Three spin-½ fermions in a triple well, in one dimension

Three spin-½ fermions (ħ = m = 1) move in the continuum on the whole line, in the potential v(x) = −5.5 exp(−(x + 2.5)²/0.5625) − 5 exp(−x²/0.5625) − 6 exp(−(x − 2.5)²/0.5625). They have the softened dipolar repulsion w(r) = 2/(r² + 0.5625)^(3/2). E is the lowest doublet, and E′ the lowest quartet.

Bounds, including those on v and orbital energies, are rounded outwards (lower ones down, upper ones up). Gaps come from the printed numbers.

Cutting the line at ±6 with Neumann conditions can only lower E, and v ≥ −0.001 outside. With one, two or three particles out there, their repulsion dropped and the rest bounded as below, the energy is at least −7.647 − 0.001 = −7.648, −4.032 − 2 × 0.001 = −4.034 or −3 × 0.001 = −0.003. So a lower bound for |x| < 6 holds on the whole line, up to −7.648.

Inside the cuts, orbitals 1 to 5 have energies of at least −4.032, −3.633, −3.235, −1.060, −0.790. Dropping w gives E ≥ −2 × 4.032 − 3.633 = −11.697.

A preliminary trial state gives E ≤ −10.57. Bazley's inequality w ≥ P[P(w + c)⁻¹P]⁻¹P − c holds for any projection P and shift c > 0. If P keeps the orbital products with energy under the cutoff −10.57 + 3c, all others stay at or above −10.57, and a finite matrix gives the bound. Projected singly, the pairs in the orbitals (1,1,2), even or odd under exchange, would trade means for harmonic means:
pair | number | ⟨w⟩ | 1/⟨1/(w + 0.7)⟩ − 0.7
(1,1) even | 1 | 3.151 | 2.516
(1,2) odd | 1.5 | 0.018 − 0.0002 ≈ 0.018 | 0.018
(1,2) even | 0.5 | 0.018 + 0.0002 ≈ 0.018 | 0.018
First order is about −11.697 + 3.151 + 1.5 × 0.018 + 0.5 × 0.018 ≈ −8.510. The cutoff −8.47 keeps twelve doublets and gives −10.598. The best trial state's main configurations in the first eight orbitals have these uncertified weights.
orbitals | energy | in that matrix's lowest state | in the best trial state
(1,2,3) | −4.032 − 3.633 − 3.235 = −10.900 | 0.9513 | 0.9512
(1,2,2) | −4.032 − 2 × 3.633 = −11.298 | 0.0306 | 0.0232
(1,3,3) | −4.032 − 2 × 3.235 = −10.502 | 0.0158 | 0.0116
(1,1,2) | −2 × 4.032 − 3.633 = −11.697 | 0.0016 | 0.0083
(2,3,3) | −3.633 − 2 × 3.235 = −10.103 | 0.0004 | 0.0021
(1,2,5) | −4.032 − 3.633 − 0.790 = −8.455 | left out | 0.0009
(2,3,4) | −3.633 − 3.235 − 1.060 = −7.928 | left out | 0.0007
all others | – | 0.0003 | 0.0020

Rayleigh–Ritz with walls at ±6 gives upper bounds, and gaps are relative to w's effect, 1.12.
c | cutoff | Neumann states | lower | upper | gap | time
0.7 | −8.47 | 12 | −10.598 | −10.563 | 3.1% | 50 ms
1 | −7.57 | 29 | −10.584 | −10.572 | 1.1% | 60 ms
2 | −4.57 | 115 | −10.5778 | −10.5764 | 0.13% | 80 ms
3 | −1.57 | 307 | −10.57704 | −10.57684 | 0.018% | 0.14 s
5 | 4.43 | 996 | −10.576922 | −10.576894 | 0.0025% | 0.77 s
So −10.576922 ≤ E ≤ −10.576894. Removing particles in turn (the least spin is lowest, by Lieb–Mattis) leaves two particles in [−7.64656, −7.64654], costing 2.930334 to 2.930382, then one particle in [−4.03158, −4.03157], costing 3.61496 to 3.61499.

The same method encloses the other state.
state | bound without w (inside the cuts) | main orbitals and weight | lower | upper | minus E
lowest quartet | −10.900 | (1,2,3), over 99% | −10.573941 | −10.573928 | [0.002953, 0.002994]

Other repulsions give:
w | E | E′ − E
0.2/(r² + 0.5625)^(3/2) | [−11.3817, −11.3801] | [0.51489, 0.51651]
0.5/(r² + 0.5625)^(3/2) | [−10.9414, −10.9352] | [0.11975, 0.12597]
1/(r² + 0.5625)^(3/2) | [−10.74315, −10.74289] | [0.00918, 0.00948]
3/(r² + 0.5625)^(3/2) | [−10.41994, −10.41960] | [0.00126, 0.00165]